Moment bounds for a ligand-centred triangle of three spin-1 ions, with a hole

The cluster has eight orbitals and nine electrons, with model parameters in eV:
- ions A, B and C: orbitals d₁ and d₂ at ε = −1.8; U = 4, J = 0.6
- ligand L: orbitals x and y at ε = 0; no interaction
Each atom has Σ εᵢnᵢ + U Σ nᵢ↑nᵢ↓, plus Kanamori's (U − 5J/2)nᵢnⱼ − 2J Sᵢ·Sⱼ + J(c†ᵢ↑c†ᵢ↓cⱼ↓cⱼ↑ + h.c.) for each pair of its orbitals. The hopping −t Σσ (c†ᵢσ cⱼσ + h.c.) has t = 0.6 for A(d₁)–L(x); t = −0.3 for B(d₁)–L(x) and C(d₁)–L(x); t = 0.52 for B(d₁)–L(y); t = −0.52 for C(d₁)–L(y).

E(S) is this finite model's lowest energy with total spin S, measured from −4.6 eV, the rounded minimum without hopping. Do high-degree operators on single atoms or bilinears between atoms give the better lower bound?

Bounds are rounded outwards (lower ones down, upper ones up). Gaps and percentages come from the printed numbers, and those marked ≤ are rounded up.

Writing n(s) for n electrons with spin s, the interacting atoms have these lowest energies at and near their fillings:
- A, B and C: 0(0) at 0; 1(1/2) at −1.8; 2(0) at −0.2; 2(1) at −1.4; 3(1/2) at 3.6

Without hopping, a lowest state has 1(1/2) on A, 2(1) on B, 2(1) on C and 4(0) on L, at −1.8 − 1.4 − 1.4. With it, numerical eigenvectors give E(1/2) ≤ −0.9676, E(3/2) ≤ −0.9653, E(5/2) ≤ −0.9046 and E(7/2) ≤ 0.2941. For certified lower bounds we minimize ⟨H⟩ over symmetric moments that make ⟨X†Y⟩ positive semidefinite for X and Y in one list for the whole cluster, in a state annihilated by Σnᵢ − 9, by the total Sᶻ − S and S⁺, and by operators that lead to an impossible sector. The list always has 1, c, c† and the bilinears within each atom.

One route adds the bilinears between atoms, which gives the D, Q and G conditions. The other makes each interacting atom's density matrix positive, and adds the spin-½ parts of its cubic operators c†cc and quintic ones c†c†ccc, with adjoints, in which just one orbital, a hopping one, appears an odd number of times. For example, with A's orbitals numbered in order, the commutator of c₁↑ with that atom's energy is −1.8c₁↑ + 4n₁↓c₁↑ + 2.2n₂↑c₁↑ + 2.8n₂↓c₁↑ − 0.6S⁻₂c₁↓ + 0.6c†₁↓c₂↓c₂↑. Spin dressing adds Sᶻc↑ + S⁻c↓, with an ion's spin and another atom's hopping electron.

constraints | moments for each S | seconds | E(1/2) ≥ | E(3/2) ≥ | E(5/2) ≥ | gap/|E(1/2)|
atomic density matrices | 279, 279, 279 | 0.6 | −2.118 | −1.865 | −1.426 | 119%
those + cubic | 471, 471, 471 | 0.6 | −1.136 | −1.119 | −0.9681 | 17%
those + cubic + quintic | 855, 855, 855 | 1.4 | −1.132 | −1.117 | −0.9669 | 17%
DQG | 822, 822, 822 | 2.8 | −1.221 | −1.191 | −0.9047 | 26%
DQG + atomic density matrices | 837, 837, 837 | 4.5 | −1.102 | −1.0608 | −0.9047 | 14%
both routes | 1317, 1317, 1317 | 10 | −1.0287 | −0.9989 | −0.9047 | 6.3%
both + spin dressing | 1863, 1863, 1863 | 24 | −0.9824 | −0.9741 | −0.9047 | 1.5%

For the doublet, which hopping takes down to −0.968 eV, DQG leaves 1.5 times the gap that the atomic route does. The trial states put the quartet 2.3 meV above the doublet, but the best bracket on E(3/2) is 8.8 meV wide, so the table doesn't prove that order. These are some uncertified optimal moments for S = 1/2, each rounded on its own, where a hop is Σσ (c†c + h.c.).

mean of | first row | with cubic | DQG | last row | trial state, symmetrized
electrons in A(d₁) | 1.000 | 0.836 | 0.826 | 0.823 | 0.857
electrons in A(d₂) | 1.000 | 1.000 | 0.932 | 1.000 | 1.000
electrons in B(d₁) | 1.000 | 0.833 | 0.825 | 0.820 | 0.800
electrons in B(d₂) | 1.000 | 1.000 | 0.932 | 1.000 | 1.000
electrons in C(d₁) | 1.000 | 0.833 | 0.825 | 0.820 | 0.800
electrons in C(d₂) | 1.000 | 1.000 | 0.932 | 1.000 | 1.000
electrons in L(x) | 1.500 | 1.751 | 1.864 | 1.770 | 1.811
electrons in L(y) | 1.500 | 1.747 | 1.864 | 1.767 | 1.732
spin squared on A | 1.985 | 1.735 | 1.619 | 1.725 | 1.774
spin squared on B | 1.985 | 1.731 | 1.619 | 1.722 | 1.700
spin squared on C | 1.985 | 1.731 | 1.619 | 1.722 | 1.700
hop A(d₁)–L(x) | 1.413 | 0.872 | 0.600 | 0.758 | 0.655
hop B(d₁)–L(x) | −0.707 | −0.436 | −0.300 | −0.379 | −0.332
hop B(d₁)–L(y) | 1.224 | 0.762 | 0.520 | 0.663 | 0.734
hop C(d₁)–L(x) | −0.707 | −0.436 | −0.300 | −0.379 | −0.332
spin product of A and B | −0.730 | −0.693 | −0.641 | −0.694 | −1.058

Scaling every hopping changes the comparison as follows.

S | factor | E(S) ≤ | with cubic | gap | DQG | gap
1/2 | 0.25 | −0.1170 | −0.1374 | 17% | −0.761 | 550%
1/2 | 0.5 | −0.3556 | −0.4176 | 17% | −0.843 | 137%
1/2 | 2 | −2.5432 | −2.909 | 14% | −2.706 | 6.4%
1/2 | 4 | −6.7747 | −7.260 | 7.2% | −6.924 | 2.2%
3/2 | 0.25 | −0.1170 | −0.1346 | 15% | −0.759 | 549%
3/2 | 0.5 | −0.3554 | −0.4104 | 15% | −0.837 | 136%
3/2 | 2 | −2.5257 | −2.882 | 14% | −2.6039 | 3.1%
3/2 | 4 | −6.7221 | −7.212 | 7.3% | −6.7522 | 0.45%
5/2 | 0.25 | −0.10739 | −0.1099 | 2.3% | −0.10740 | ≤0.01%
5/2 | 0.5 | −0.33053 | −0.3464 | 4.8% | −0.33054 | ≤0.01%
5/2 | 2 | −2.34502 | −2.490 | 6.2% | −2.34504 | ≤0.01%
5/2 | 4 | −5.89312 | −6.064 | 2.9% | −5.89313 | ≤0.01%